Choosing operators to bound an observable: 6 electrons in 5 orbitals of fulminic acid with its N–C–H angle at 75°

Fulminic acid (CHNO, SMILES C#[N+][O-]), with its N–C–H angle set to 75°. It lies in the xy plane. Bond lengths in Å: C–N 1.15; N–O 1.18. We keep 6 electrons in 5 delocalized RHF/6-31G orbitals, named by their main parts, and freeze the other 16. Filled in the mean field: 1 = πz(C–N), 2 = π(N–O) − sp(C), 3 = π(N–O) + sp(C). Empty: 4 = π*(C–N–O), 5 = πz*(C–N).

Let a_p and b_p remove an up and a down electron from orbital p, and E_pq = a_p†a_q + b_p†b_q. Then H = Σ h_pq E_pq + ½ Σ (pq|rs) (E_pq E_rs − δ_qr E_ps) is defined by these rounded integrals, with h_pq = h_qp and (pq|rs) = (qp|rs) = (rs|pq). Any others are set to zero. That can drop small repulsion integrals, apart from their mean field, which we add to h. With that and the rounding, this H is only a model of the active space. Energies are in millihartree.
h11 = −2720, h22 = −2484, h33 = −2301, h44 = −2295, h55 = −2228, h15 = 100, h23 = 16, h24 = 178, h34 = 41
(11|11) = 577, (11|22) = 397, (11|33) = 363, (11|44) = 491, (11|55) = 513, (22|22) = 437, (22|33) = 405, (22|44) = 444, (22|55) = 400, (33|33) = 456, (33|44) = 406, (33|55) = 414, (44|44) = 532, (44|55) = 465, (55|55) = 528
(12|12) = 14, (13|13) = 15, (14|14) = 16, (15|15) = 141, (23|23) = 175, (24|24) = 96, (25|25) = 27, (34|34) = 91, (35|35) = 42, (45|45) = 17
(11|15) = −88, (11|23) = −23, (11|24) = −84, (11|34) = −26, (22|15) = −30, (22|23) = 51, (22|24) = 8, (22|34) = 39, (33|15) = 40, (33|23) = −31, (33|24) = 42, (33|34) = −23, (44|15) = −70, (44|23) = 22, (44|24) = −50, (55|15) = −2, (55|23) = −67, (55|24) = −50, (55|34) = −43
(12|13) = −10, (12|14) = −7, (12|25) = 8, (12|35) = −16, (12|45) = 9, (13|14) = −3, (13|25) = −17, (13|35) = 23, (13|45) = −4, (14|25) = 8, (14|35) = −4, (14|45) = −6, (15|23) = −79, (15|24) = 37, (15|34) = −37, (23|24) = 48, (23|34) = 108, (24|34) = 28, (25|35) = −28, (35|45) = −8

E₀ is the lowest energy of this finite-basis H for 6 electrons with total spin 0. ⟨H⟩ is linear in the moments γ_pq = ⟨E_pq⟩ and Γ(pq|rs) = ⟨E_pq E_rs⟩ − δ_qr γ_ps, the spin-free one- and two-electron reduced density matrices (RDMs). As H is real, we can take the state to be real, with γ_pq = γ_qp and Γ(pq|rs) = Γ(rs|pq) = Γ(qp|sr). Minimizing ⟨H⟩ over all values of the moments that meet a chosen set of necessary conditions is a semidefinite program, and gives a lower bound (the variational 2-RDM method, or bootstrap).

Our operators are the excitations E_pq, the triplet excitations M_pq = √6 b_p†a_q, the singlet pairs S_pq = b_q a_p + b_p a_q, the triplet pairs T_pq = √6 a_q a_p, the hole pairs S† and T†, and c_p = √2 a_p and c†. The square roots only clear fractions. Averaging a state over all directions of its spin leaves γ and Γ unchanged, so we always do so, for trial states too. Then γ and Γ determine the averages of our operators' products. Normal ordering gives
⟨E_pq†E_rs⟩ = δ_pr γ_qs + Γ(qp|rs)
⟨M_pq†M_rs⟩ = 3δ_pr γ_qs − Γ(qp|rs) − 2Γ(qs|rp)
⟨S_pq†S_rs⟩ = Γ(pr|qs) + Γ(ps|qr)
⟨T_pq†T_rs⟩ = Γ(pr|qs) − Γ(ps|qr)
For holes, add 2δ_pq w_rs + 2δ_rs w_pq − δ_ps w_rq − δ_rq w_ps to each Γ(pq|rs), where w = δ − γ.

The N-representability conditions that we impose are:
- Sum rules, two for the number of electrons and one for the total spin: Σ γ_pp = 6, Σ_r Γ(pq|rr) = 5γ_pq and Σ_r Γ(pr|rq) = −γ_pq.
- Box bounds: 0 ≤ γ_pp ≤ 2, 0 ≤ Γ(pp|qq) ≤ 4, and any other γ is within ±1 and Γ within ±2.
- ⟨A†A⟩ ≥ 0 for each single operator A above.
- The square O†O has ⟨O†O⟩ ≥ 0 for every real combination O of the operators in a chosen basis, so that their moment matrix ⟨A†B⟩ is positive semidefinite. It has a block for each type of operator, and the constant 1 counts as type E. Complete blocks give the P (S, T), Q (S†, T†) and G (E, M) conditions.

This H is small enough to diagonalize, so we do that first. To make a trial state, we take the main kets of the exact lowest state, and optimize and round their amplitudes. This trial state, which we don't normalize, gives an upper bound. In its kets, pq creates the singlet pair a_p†b_q† + a_q†b_p†, and pp creates a_p†b_p†.
ψ = 200|11 22 33⟩ − 25|22 33 55⟩ − 19|11 22 44⟩ − 15|11 33 44⟩ − 9|11 22 55⟩ − 9|11 24 33⟩ + 7|15 22 34⟩ − 7|15 24 33⟩ + 6|11 23 44⟩ − 6|11 23 55⟩ − 5|11 33 55⟩ + 4|15 22 33⟩ − 3|14 25 33⟩ − 3|15 22 44⟩ − 3|22 33 44⟩ + 3|22 44 55⟩ + 2|14 22 35⟩ + 2|24 33 55⟩ + 2|33 44 55⟩
Its energy is U ≈ −9336.206, and its correlation energy, counted from its first ket, is 48. The orbitals hold 1.96, 1.98, 1.97, 0.04 and 0.05 electrons. By the gap we mean U minus the lower bound, and by a gain or loss a rise or fall of the lower bound. We also solve with complete blocks beforehand, and use that bound and E₀ to judge our progress and decide when to stop.

We want to bound X = 0.5Γ(11|11) in the lowest state with this number and spin. It is the probability that orbital 1 holds two electrons, and is 0.976 in ψ. That lowest state has ⟨H⟩ ≤ U, so we add that to the conditions, and find the least and the greatest X that they allow. We start from the 77 operators that come nearest to annihilating ψ, add 4 by a greedy search for the energy's bound, and drop 29 that add little to it. That gives this basis:
Complete blocks: S†
Block E: all but the constant, E11, E22, E32, E33, E41, E42, E43, E52, E53 and E55
Block M: all but M14, M22, M25, M33, M35, M41, M42, M43, M51, M52 and M53
Block T†: all but T23† and T45†

We first find the interval that complete blocks allow, so that we can stop if ours gets nearly as narrow. At each step we look for single operators or groups of up to three that would rule out the solution at either end, and shortlist them by cheap estimates that use ψ. We try each candidate by solving for both ends again, and keep the one that narrows the interval most per operator. Those that we show or work through are picked afterwards: the winner, the best for each end and for the energy, and a sample that favours the better ones. We give each with the lowest eigenvalue that its block would have at each end's solution, and with what it would gain for the energy's own lower bound. The ends are rounded outwards, and their rises and falls follow from the rounded ends. Choices are made before rounding, and ties or very near ties are broken arbitrarily. Gains, losses and computed bounds follow from the rounded gaps, so a very small gain or loss shows as zero. Moments, matrix entries, weights and other diagnostics are each rounded from unrounded values, so they can disagree in the last digits, or show as zero when small. Numbers are computed in floating point unless they are called proved. Proved bounds are also rounded outwards, and the proof rounds U up. By the minimizer we mean the optimal moments, taken near their analytic centre if they aren't unique.

Step 1. Now 0.8723 ≤ X ≤ 1.0000, and the gap is 23.60. We try 27 candidates, and show 10.
The solution with the greatest X has Γ(14|25) = 0.37 (0.01 in ψ; coefficient 16 in ⟨H⟩, counting every term with this moment), Γ(14|41) = −0.09 (−0.04 in ψ; coefficient 16 in ⟨H⟩), γ22 = 1.93, γ44 = 0.09 and Γ(25|52) = −0.03. For O = E14 − 0.2 E52,
⟨O†O⟩ = [γ44 + Γ(14|41)] + 0.04[γ22 + Γ(25|52)] − 0.4Γ(14|25) = 0.000 + 0.076 − 0.148 = −0.072, against 0.076 in ψ.
add | eigenvalue at the least X | at the greatest | rise of the least X | fall of the greatest | gain for the energy
E11 | −0.033 | −0.014 | 0.0025 | 0.0000 | 0.33
E41, E52, E53 | −0.068 | −0.20 | 0.0067 | 0.0017 | 2.70
E42 | −0.053 | −0.11 | 0.0146 | 0.0003 | 3.39
E42, E43 | −0.085 | −0.14 | 0.0281 | 0.0045 | 10.84
E52 | −0.0075 | −0.080 | 0.0002 | 0.0001 | 0.51
E52, E53 | −0.017 | −0.16 | 0.0015 | 0.0016 | 1.97
M33 | −0.0023 | −0.015 | 0.0003 | 0.0000 | 0.01
M35 | −0.092 | −0.017 | 0.0031 | 0.0000 | 0.03
M41 | −0.10 | 0 | 0.0070 | 0.0000 | 0.47
T45† | −0.12 | −0.20 | 0.0073 | 0.0018 | 1.43
We keep E42 and E43.

Step 2. Now 0.9004 ≤ X ≤ 0.9955, and the gap is 12.76. We try 28 candidates, and show 9.
The solution with the greatest X has γ33 = 1.960 (1.971 in ψ) and Γ(23|23) = 0.021 (0.016 in ψ; coefficient 175 in ⟨H⟩). For A = M23, B = M32 and C = M43,
⟨A†A⟩ = 3γ33 − 2Γ(22|33) − Γ(23|32) = 0.0564
⟨A†B⟩ = −3Γ(23|23) = −0.0633, ⟨B†B⟩ = 3γ22 − 2Γ(22|33) − Γ(23|32) = 0.097
⟨A†C⟩ = −Γ(23|34) − 2Γ(24|33) = 0.311, ⟨B†C⟩ = −3Γ(23|43) = 0.041, ⟨C†C⟩ = 3γ33 − 2Γ(33|44) − Γ(34|43) = 5.83
So O = A + 0.7B − 0.06C has ⟨O†O⟩ = −0.0045, against 0.019 in ψ.
add | at the least | at the greatest | rise | fall | energy
1 | −0.019 | −0.0092 | 0.0029 | 0.0003 | 0.46
E32 | −0.0090 | −0.012 | 0.0008 | 0.0009 | 1.07
E41 | −0.073 | −0.00048 | 0.0094 | 0.0000 | 1.15
E53 | −0.012 | −0.0086 | 0.0004 | 0.0002 | 0.52
M35, M52, M53 | −0.14 | −0.067 | 0.0120 | 0.0005 | 0.97
M41 | −0.12 | −0.00066 | 0.0147 | 0.0000 | 1.67
M43 | −0.028 | −0.017 | 0.0008 | 0.0002 | 0.28
S15, S55 | −0.10 | 0.0047 | 0.0051 | 0.0000 | 0.38
S23, S34, S55 | 0.035 | −0.029 | 0.0000 | 0.0000 | 0.00
We keep M41, which moves an electron from πz(C–N) to π*(C–N–O) and flips its spin.

Step 3. Now 0.9151 ≤ X ≤ 0.9955, and the gap is 11.09. We try 26 candidates, and show 6.
The solution with the greatest X has γ33 = 1.960 (1.971 in ψ) and Γ(23|23) = 0.021 (0.016 in ψ; coefficient 175 in ⟨H⟩). For A = M23, B = M32 and C = M43,
⟨A†A⟩ = 3γ33 − 2Γ(22|33) − Γ(23|32) = 0.0565
⟨A†B⟩ = −3Γ(23|23) = −0.0635, ⟨B†B⟩ = 3γ22 − 2Γ(22|33) − Γ(23|32) = 0.097
⟨A†C⟩ = −Γ(23|34) − 2Γ(24|33) = 0.312, ⟨B†C⟩ = −3Γ(23|43) = 0.041, ⟨C†C⟩ = 3γ33 − 2Γ(33|44) − Γ(34|43) = 5.83
So O = A + 0.7B − 0.06C has ⟨O†O⟩ = −0.0048, against 0.019 in ψ.
add | at the least | at the greatest | rise | fall | energy
E32 | −0.0020 | −0.012 | 0.0002 | 0.0009 | 0.80
E53 | −0.010 | −0.0085 | 0.0006 | 0.0002 | 0.57
E55 | −0.079 | −0.024 | 0.0087 | 0.0008 | 1.84
M42 | −0.028 | −0.024 | 0.0009 | 0.0004 | 0.37
M43 | −0.0094 | −0.016 | 0.0003 | 0.0002 | 0.44
M51 | −0.031 | −0.017 | 0.0018 | 0.0004 | 1.34
We keep E55, which counts the electrons in πz*(C–N).

Step 4. Now 0.9238 ≤ X ≤ 0.9947, and the gap is 9.25. We try 23 candidates, and show 9.
The solution with the least X has Γ(15|22) = 0.39 (0.07 in ψ; coefficient −60 in ⟨H⟩) and Γ(24|42) = −0.051 (−0.018 in ψ; coefficient 96 in ⟨H⟩). For A = E24, B = E15, C = E55 and D = E22,
⟨A†A⟩ = γ44 + Γ(24|42) = 0.049
⟨A†B⟩ = Γ(15|42) = 0.024, ⟨B†B⟩ = γ55 + Γ(15|51) = 0.144
⟨A†C⟩ = Γ(24|55) = 0.005, ⟨B†C⟩ = Γ(15|55) = −0.051, ⟨C†C⟩ = γ55 + Γ(55|55) = 0.17
⟨A†D⟩ = γ24 + Γ(22|24) = −0.302, ⟨B†D⟩ = Γ(15|22) = 0.386, ⟨C†D⟩ = Γ(22|55) = 0.19, ⟨D†D⟩ = γ22 + Γ(22|22) = 3.90
So O = A − 0.7B − 0.4C + 0.2D has ⟨O†O⟩ = −0.023, against 0.10 in ψ.
add | at the least | at the greatest | rise | fall | energy
E22 | −0.049 | −0.0070 | 0.0060 | 0.0002 | 0.49
E32 | −0.0067 | −0.011 | 0.0004 | 0.0008 | 0.48
E33 | −0.048 | −0.0065 | 0.0058 | 0.0002 | 0.42
M51 | −0.020 | −0.0082 | 0.0005 | 0.0003 | 0.38
M53 | −0.0041 | −0.00057 | 0.0007 | 0.0000 | 0.02
S33, S34, S55 | 0.035 | −0.030 | 0.0000 | 0.0001 | 0.00
S33, S44, S55 | 0.020 | −0.027 | 0.0000 | 0.0002 | 0.00
T23† | −0.041 | −0.0012 | 0.0012 | 0.0000 | 0.07
T45† | −0.033 | −0.0091 | 0.0020 | 0.0002 | 0.78
We keep E22, which counts the electrons in π(N–O) − sp(C).

Step 5. Now 0.9298 ≤ X ≤ 0.9945, and the gap is 8.76. We try 24 candidates, and show 8.
The solution with the least X has γ11 = 1.90 (1.96 in ψ) and Γ(13|45) = 0.049 (0.016 in ψ; coefficient −8 in ⟨H⟩). For A = E21, B = E45, C = E31 and D = E41,
⟨A†A⟩ = γ11 + Γ(12|21) = 0.032
⟨A†B⟩ = Γ(12|45) = −0.037, ⟨B†B⟩ = γ55 + Γ(45|54) = 0.080
⟨A†C⟩ = Γ(12|31) = −0.014, ⟨B†C⟩ = Γ(13|45) = 0.049, ⟨C†C⟩ = γ11 + Γ(13|31) = 0.056
⟨A†D⟩ = Γ(12|41) = 0.140, ⟨B†D⟩ = γ15 + Γ(14|45) = 0.114, ⟨C†D⟩ = Γ(13|41) = −0.11, ⟨D†D⟩ = γ11 + Γ(14|41) = 1.82
So O = A + 0.9B − 0.7C − 0.2D has ⟨O†O⟩ = −0.040, against 0.058 in ψ.
add | at the least | at the greatest | rise | fall | energy
1 | −0.0045 | −0.0037 | 0.0016 | 0.0007 | 0.89
E11, E33 | −0.031 | −0.0063 | 0.0030 | 0.0007 | 0.92
E32 | −0.012 | −0.010 | 0.0010 | 0.0009 | 0.76
E33 | −0.017 | −0.0060 | 0.0027 | 0.0006 | 0.83
E41 | −0.024 | −0.00074 | 0.0028 | 0.0001 | 0.45
M35, M52, M53 | −0.039 | −0.023 | 0.0014 | 0.0001 | 0.06
M35, M53 | −0.023 | −0.012 | 0.0008 | 0.0001 | 0.02
M42 | −0.020 | −0.0061 | 0.0004 | 0.0001 | 0.07
We keep E33, which counts the electrons in π(N–O) + sp(C).

Step 6. Now 0.9325 ≤ X ≤ 0.9939, and the gap is 7.93. We try 21 candidates, and show 8.
The solution with the least X has γ11 = 1.90 (1.96 in ψ) and Γ(12|45) = −0.049 (−0.015 in ψ; coefficient 18 in ⟨H⟩). For A = E21, B = E45, C = E31 and D = E41,
⟨A†A⟩ = γ11 + Γ(12|21) = 0.037
⟨A†B⟩ = Γ(12|45) = −0.049, ⟨B†B⟩ = γ55 + Γ(45|54) = 0.098
⟨A†C⟩ = Γ(12|31) = −0.015, ⟨B†C⟩ = Γ(13|45) = 0.047, ⟨C†C⟩ = γ11 + Γ(13|31) = 0.053
⟨A†D⟩ = Γ(12|41) = 0.155, ⟨B†D⟩ = γ15 + Γ(14|45) = 0.121, ⟨C†D⟩ = Γ(13|41) = −0.10, ⟨D†D⟩ = γ11 + Γ(14|41) = 1.83
So O = A + 0.8B − 0.6C − 0.2D has ⟨O†O⟩ = −0.038, against 0.056 in ψ.
add | at the least | at the greatest | rise | fall | energy
E32 | −0.015 | −0.010 | 0.0019 | 0.0007 | 1.10
E41 | −0.026 | −0.0034 | 0.0040 | 0.0002 | 0.76
E53 | −0.020 | −0.010 | 0.0019 | 0.0003 | 0.60
M25, M53 | −0.017 | −0.0028 | 0.0010 | 0.0001 | 0.13
M42 | −0.010 | −0.010 | 0.0002 | 0.0002 | 0.10
M43 | −0.0062 | −0.0043 | 0.0002 | 0.0001 | 0.08
M53 | −0.0022 | −0.00072 | 0.0003 | 0.0000 | 0.03
S33, S44, S55 | −0.020 | −0.028 | 0.0001 | 0.0002 | 0.03
We keep E41, which moves an electron from πz(C–N) to π*(C–N–O).

Step 7. Now 0.9365 ≤ X ≤ 0.9937, and the gap is 7.17. We try 21 candidates, and show 8.
The solution with the least X has Γ(35|53) = −0.093 (−0.04 in ψ; coefficient 42 in ⟨H⟩), γ33 = 1.95, γ55 = 0.098 and Γ(35|35) = −0.155. For O = E35 + 0.1 E53,
⟨O†O⟩ = [γ55 + Γ(35|53)] + 0.01[γ33 + Γ(35|53)] + 0.2Γ(35|35) = 0.0050 + 0.0186 − 0.0310 = −0.0074, against 0.0089 in ψ.
add | at the least | at the greatest | rise | fall | energy
1 | −0.0045 | −0.00086 | 0.0008 | 0.0001 | 0.15
E32 | −0.014 | −0.010 | 0.0016 | 0.0006 | 0.86
E53 | −0.017 | −0.0094 | 0.0017 | 0.0003 | 0.38
M25 | −0.0070 | −0.0010 | 0.0003 | 0.0000 | 0.04
M35, M52, M53 | −0.043 | −0.035 | 0.0010 | 0.0001 | 0.08
M42 | −0.026 | −0.0085 | 0.0006 | 0.0001 | 0.16
M43 | −0.010 | −0.0032 | 0.0003 | 0.0000 | 0.03
S11, S33, S55 | −0.021 | −0.023 | 0.0001 | 0.0003 | 0.31
We keep E32, which moves an electron from π(N–O) − sp(C) to π(N–O) + sp(C).

Step 8. Now 0.9381 ≤ X ≤ 0.9931, and the gap is 6.31. We try 22 candidates, and show 10.
The solution with the least X has Γ(35|53) = −0.093 (−0.04 in ψ; coefficient 42 in ⟨H⟩), Γ(25|52) = −0.093 (−0.04 in ψ; coefficient 27 in ⟨H⟩), γ33 = 1.95, γ55 = 0.100, Γ(25|35) = 0.08, Γ(25|53) = 0.002 and Γ(35|35) = −0.154. For O = E35 − 0.6 E25 + 0.1 E53,
⟨O†O⟩ = [γ55 + Γ(35|53)] + 0.36[γ55 + Γ(25|52)] + 0.01[γ33 + Γ(35|53)] − 1.2Γ(25|53) + 0.2Γ(35|35) − 0.12Γ(25|35) = 0.0070 + 0.0025 + 0.0186 − 0.0024 − 0.0308 − 0.0096 = −0.0147, against 0.0082 in ψ.
add | at the least | at the greatest | rise | fall | energy
E52 | −0.0081 | −0.0051 | 0.0006 | 0.0002 | 0.23
E52, E53 | −0.027 | −0.014 | 0.0030 | 0.0005 | 0.53
E53 | −0.020 | −0.0092 | 0.0018 | 0.0002 | 0.19
M14 | −0.013 | −0.00075 | 0.0001 | 0.0000 | 0.01
M22 | −0.0079 | −0.0055 | 0.0003 | 0.0002 | 0.19
M25 | −0.0015 | −0.000090 | 0.0000 | 0.0000 | 0.00
M33 | −0.019 | −0.0095 | 0.0003 | 0.0002 | 0.19
M35, M53 | −0.027 | −0.027 | 0.0003 | 0.0001 | 0.02
M51 | −0.0012 | −0.010 | 0.0000 | 0.0006 | 0.29
T23† | −0.0010 | −0.00068 | 0.0001 | 0.0000 | 0.02
We keep E53, which moves an electron from π(N–O) + sp(C) to πz*(C–N).

Step 9. Now 0.9399 ≤ X ≤ 0.9929, and the gap is 6.12. We try 22 candidates, and show 11.
The solution with the least X has Γ(34|34) = −0.244 (−0.19 in ψ; coefficient 91 in ⟨H⟩), Γ(24|24) = −0.163 (−0.145 in ψ; coefficient 96 in ⟨H⟩), Γ(22|22) = 1.95, Γ(23|23) = 0.02, Γ(33|33) = 1.94 and Γ(44|44) = 0.032. For O = S44 + 0.1 S22 + 0.1 S33,
⟨O†O⟩ = 2Γ(44|44) + 0.02Γ(22|22) + 0.02Γ(33|33) + 0.4Γ(24|24) + 0.4Γ(34|34) + 0.04Γ(23|23) = 0.0640 + 0.0390 + 0.0388 − 0.0652 − 0.0976 + 0.0008 = −0.0202, against 0.013 in ψ.
add | at the least | at the greatest | rise | fall | energy
1 | −0.0041 | −0.00080 | 0.0007 | 0.0001 | 0.05
E52 | −0.010 | −0.0043 | 0.0012 | 0.0003 | 0.34
M14 | −0.0068 | −0.00022 | 0.0001 | 0.0000 | 0.01
M22 | −0.000037 | −0.0045 | 0.0000 | 0.0001 | 0.12
M25 | −0.010 | −0.000057 | 0.0002 | 0.0000 | 0.00
M35, M52, M53 | −0.031 | −0.015 | 0.0007 | 0.0001 | 0.03
M51 | −0.0020 | −0.010 | 0.0002 | 0.0007 | 0.29
S22, S33, S44 | −0.022 | −0.014 | 0.0001 | 0.0002 | 0.13
S33, S44, S55 | −0.011 | −0.023 | 0.0001 | 0.0002 | 0.05
T23† | −0.0017 | −0.00027 | 0.0002 | 0.0000 | 0.03
T45† | −0.0074 | −0.0059 | 0.0006 | 0.0003 | 0.29
We keep E52, which moves an electron from π(N–O) − sp(C) to πz*(C–N).

Step 10. Now 0.9411 ≤ X ≤ 0.9926, and the gap is 5.78. We try 18 candidates, and show 7.
The solution with the least X has γ55 = 0.10 (0.05 in ψ). For A = T25†, B = T14†, C = T35† and D = T45†,
⟨A†A⟩ = 6 − 3γ22 − 3γ55 + Γ(22|55) − Γ(25|52) = 0.0647
⟨A†B⟩ = Γ(12|45) − Γ(15|42) = −0.0681, ⟨B†B⟩ = 6 − 3γ11 − 3γ44 + Γ(11|44) − Γ(14|41) = 0.220
⟨A†C⟩ = −3γ23 + Γ(23|55) − Γ(25|53) = −0.0219, ⟨B†C⟩ = Γ(13|45) − Γ(15|43) = 0.0819, ⟨C†C⟩ = 6 − 3γ33 − 3γ55 + Γ(33|55) − Γ(35|53) = 0.086
⟨A†D⟩ = −3γ24 + Γ(24|55) − Γ(25|54) = 0.345, ⟨B†D⟩ = 3γ15 + Γ(14|45) − Γ(15|44) = 0.274, ⟨C†D⟩ = −3γ34 + Γ(34|55) − Γ(35|54) = −0.207, ⟨D†D⟩ = 6 − 3γ44 − 3γ55 + Γ(44|55) − Γ(45|54) = 5.55
So O = A + 0.7B − 0.6C − 0.1D has ⟨O†O⟩ = −0.011, against 0.025 in ψ.
add | at the least | at the greatest | rise | fall | energy
1 | −0.0039 | −0.00061 | 0.0008 | 0.0000 | 0.08
E11 | −0.025 | −0.0012 | 0.0008 | 0.0000 | 0.08
M33 | −0.00032 | −0.0081 | 0.0000 | 0.0001 | 0.13
M51 | −0.0027 | −0.011 | 0.0002 | 0.0007 | 0.29
S11, S33, S55 | −0.022 | −0.022 | 0.0002 | 0.0004 | 0.19
S22, S33, S44 | −0.022 | −0.015 | 0.0002 | 0.0002 | 0.17
T45† | −0.010 | −0.0052 | 0.0008 | 0.0002 | 0.43
We keep T45†, which puts a triplet pair into π*(C–N–O) and πz*(C–N).

Step 11. Now 0.9419 ≤ X ≤ 0.9924, and the gap is 5.35. We try 18 candidates, and show 8.
The solution with the greatest X has Γ(23|33) = −0.0022 (0.0007 in ψ; coefficient −62 in ⟨H⟩) and Γ(33|34) = 0.012 (0.005 in ψ; coefficient −46 in ⟨H⟩). For A = M33, B = M23, C = M32 and D = M34,
⟨A†A⟩ = 3γ33 − 3Γ(33|33) = 0
⟨A†B⟩ = −3Γ(23|33) = 0.0066, ⟨B†B⟩ = 3γ33 − 2Γ(22|33) − Γ(23|32) = 0.053
⟨A†C⟩ = 3γ23 − 3Γ(23|33) = 0.002, ⟨B†C⟩ = −3Γ(23|23) = −0.058, ⟨C†C⟩ = 3γ22 − 2Γ(22|33) − Γ(23|32) = 0.079
⟨A†D⟩ = 3γ34 − 3Γ(33|34) = −0.006, ⟨B†D⟩ = −3Γ(23|43) = 0.031, ⟨C†D⟩ = 3γ24 − Γ(23|34) − 2Γ(24|33) = −0.003, ⟨D†D⟩ = 3γ44 − 2Γ(33|44) − Γ(34|43) = 0.08
So O = A − 0.8B − 0.5C + 0.3D has ⟨O†O⟩ = −0.016, against 0.040 in ψ.
add | at the least | at the greatest | rise | fall | energy
E11 | −0.023 | −0.0012 | 0.0008 | 0.0000 | 0.04
M22 | −0.000064 | −0.0054 | 0.0000 | 0.0002 | 0.10
M25, M35, M53 | −0.029 | −0.0044 | 0.0012 | 0.0000 | 0.02
M33 | −0.000049 | −0.0083 | 0.0000 | 0.0002 | 0.10
M35 | −0.0046 | −0.000051 | 0.0003 | 0.0000 | 0.00
M42 | −0.016 | −0.0056 | 0.0006 | 0.0001 | 0.08
M51 | −0.00092 | −0.010 | 0.0001 | 0.0008 | 0.21
M53 | −0.00091 | −0.000005 | 0.0001 | 0.0000 | 0.01
We keep E11, which counts the electrons in πz(C–N).

Step 12. Now 0.9427 ≤ X ≤ 0.9924, and the gap is 5.31. We try 19 candidates, and show 9.
The solution with the greatest X has γ55 = 0.025 (0.048 in ψ). For A = M15 and B = M51,
⟨A†A⟩ = 3γ55 − 2Γ(11|55) − Γ(15|51) = 0.029
⟨A†B⟩ = −3Γ(15|15) = 0.475, ⟨B†B⟩ = 3γ11 − 2Γ(11|55) − Γ(15|51) = 5.91
So O = A − 0.08B has ⟨O†O⟩ = −0.0092, against 0.014 in ψ.
add | at the least | at the greatest | rise | fall | energy
M22 | −0.0012 | −0.0052 | 0.0000 | 0.0003 | 0.11
M35, M53 | −0.010 | −0.0035 | 0.0007 | 0.0001 | 0.02
M42 | −0.021 | −0.0055 | 0.0005 | 0.0002 | 0.10
M43 | −0.00019 | −0.00038 | 0.0000 | 0.0001 | 0.01
M51 | −0.00078 | −0.010 | 0.0000 | 0.0009 | 0.22
M53 | −0.0010 | −0.000005 | 0.0001 | 0.0000 | 0.01
S11, S33, S55 | 0.0018 | −0.025 | 0.0000 | 0.0005 | 0.15
S33, S44, S55 | 0.015 | −0.030 | 0.0000 | 0.0004 | 0.06
T23† | −0.0017 | −0.000034 | 0.0001 | 0.0000 | 0.04
We keep M51, which moves an electron from πz(C–N) to πz*(C–N) and flips its spin.

Step 13. Now 0.9427 ≤ X ≤ 0.9915, and the gap is 5.09. We try 16 candidates, and show 10.
The solution with the least X has γ44 = 0.073 (0.045 in ψ) and Γ(22|34) = 0.12 (0.00 in ψ; coefficient 78 in ⟨H⟩). For A = T24†, B = T15† and C = T23†,
⟨A†A⟩ = 6 − 3γ22 − 3γ44 + Γ(22|44) − Γ(24|42) = 0.0001
⟨A†B⟩ = Γ(12|54) − Γ(14|52) = −0.0002, ⟨B†B⟩ = 6 − 3γ11 − 3γ55 + Γ(11|55) − Γ(15|51) = 0.0004
⟨A†C⟩ = −3γ34 + Γ(22|34) − Γ(23|42) = 0.0051, ⟨B†C⟩ = Γ(12|53) − Γ(13|52) = 0.0036, ⟨C†C⟩ = 6 − 3γ22 − 3γ33 + Γ(22|33) − Γ(23|32) = 0.026
So O = A + 0.7B − 0.3C has ⟨O†O⟩ = −0.0022, against 0.0043 in ψ.
add | at the least | at the greatest | rise | fall | energy
M22 | −0.0012 | −0.0066 | 0.0001 | 0.0002 | 0.12
M25 | −0.0040 | −0.010 | 0.0001 | 0.0000 | 0.02
M25, M35 | −0.0094 | −0.012 | 0.0004 | 0.0000 | 0.02
M25, M35, M53 | −0.020 | −0.012 | 0.0009 | 0.0000 | 0.08
M33 | −0.00065 | −0.010 | 0.0001 | 0.0002 | 0.12
M35 | −0.0038 | −0.00051 | 0.0003 | 0.0000 | 0.01
M35, M52, M53 | −0.016 | −0.0046 | 0.0009 | 0.0000 | 0.04
M42 | −0.024 | −0.011 | 0.0007 | 0.0002 | 0.27
M53 | −0.0010 | −0.000003 | 0.0002 | 0.0000 | 0.01
T23† | −0.0017 | −0.00046 | 0.0001 | 0.0000 | 0.02
We keep M42, which moves an electron from π(N–O) − sp(C) to π*(C–N–O) and flips its spin.

Step 14. Now 0.9434 ≤ X ≤ 0.9913, and the gap is 4.82. We try 14 candidates, and show 9.
The solution with the greatest X has Γ(45|45) = −0.007 (0.012 in ψ; coefficient 17 in ⟨H⟩), Γ(55|55) = 0.014 (0.039 in ψ), Γ(35|35) = −0.123 (−0.09 in ψ; coefficient 42 in ⟨H⟩), Γ(33|33) = 1.97, Γ(34|34) = −0.198 and Γ(44|44) = 0.028. For O = S44 + S55 + 0.2 S33,
⟨O†O⟩ = 2Γ(44|44) + 2Γ(55|55) + 0.08Γ(33|33) + 4Γ(45|45) + 0.8Γ(34|34) + 0.8Γ(35|35) = 0.056 + 0.028 + 0.158 − 0.028 − 0.158 − 0.098 = −0.042, against 0.13 in ψ.
add | at the least | at the greatest | rise | fall | energy
M14, M35, M53 | −0.015 | −0.00036 | 0.0009 | 0.0000 | 0.05
M22 | −0.0045 | −0.0052 | 0.0001 | 0.0002 | 0.12
M25 | −0.00016 | −0.011 | 0.0000 | 0.0000 | 0.00
M33 | −0.0023 | −0.0084 | 0.0001 | 0.0002 | 0.12
M43 | −0.0064 | −0.0026 | 0.0007 | 0.0000 | 0.17
M52 | −0.00042 | −0.000059 | 0.0001 | 0.0000 | 0.00
S22, S33, S44 | 0.013 | −0.013 | 0.0000 | 0.0002 | 0.04
S33, S44, S55 | 0.0094 | −0.024 | 0.0000 | 0.0002 | 0.06
T23† | −0.0016 | −0.00077 | 0.0002 | 0.0000 | 0.01
We keep M43, which moves an electron from π(N–O) + sp(C) to π*(C–N–O) and flips its spin.

We have added 15 operators. We stop here to keep the program small. A greedy search for the energy's bound, in which we allow larger groups, would have added the constant, E11, E32, E33, E41, E42, E43, E52, E53, E55, M41, M42, M43, M51 and T45† instead.
basis | least X | greatest X | energy's gap
chosen for X | 0.944 | 0.992 | 4.65
chosen for the energy | 0.944 | 0.992 | 4.65
complete | 0.949 | 0.990 | 3.32

For a proof, we bound H + fX from below with our basis, where 1/|f| is about the multiplier of the energy condition at each end. The certificates, rounded to rational numbers and verified in exact arithmetic, prove that in every state with this number and spin:
⟨H⟩ + 270X ≥ −9081.3, so ⟨H⟩ ≤ −9336.2 gives X ≥ 0.944.
⟨H⟩ − 750X ≥ −10079.7, so ⟨H⟩ ≤ −9336.2 gives X ≤ 0.992.
So we have proved 0.944 ≤ X ≤ 0.992 in the lowest state of this H with this number and spin. The exact state from our earlier diagonalization has X ≈ 0.975.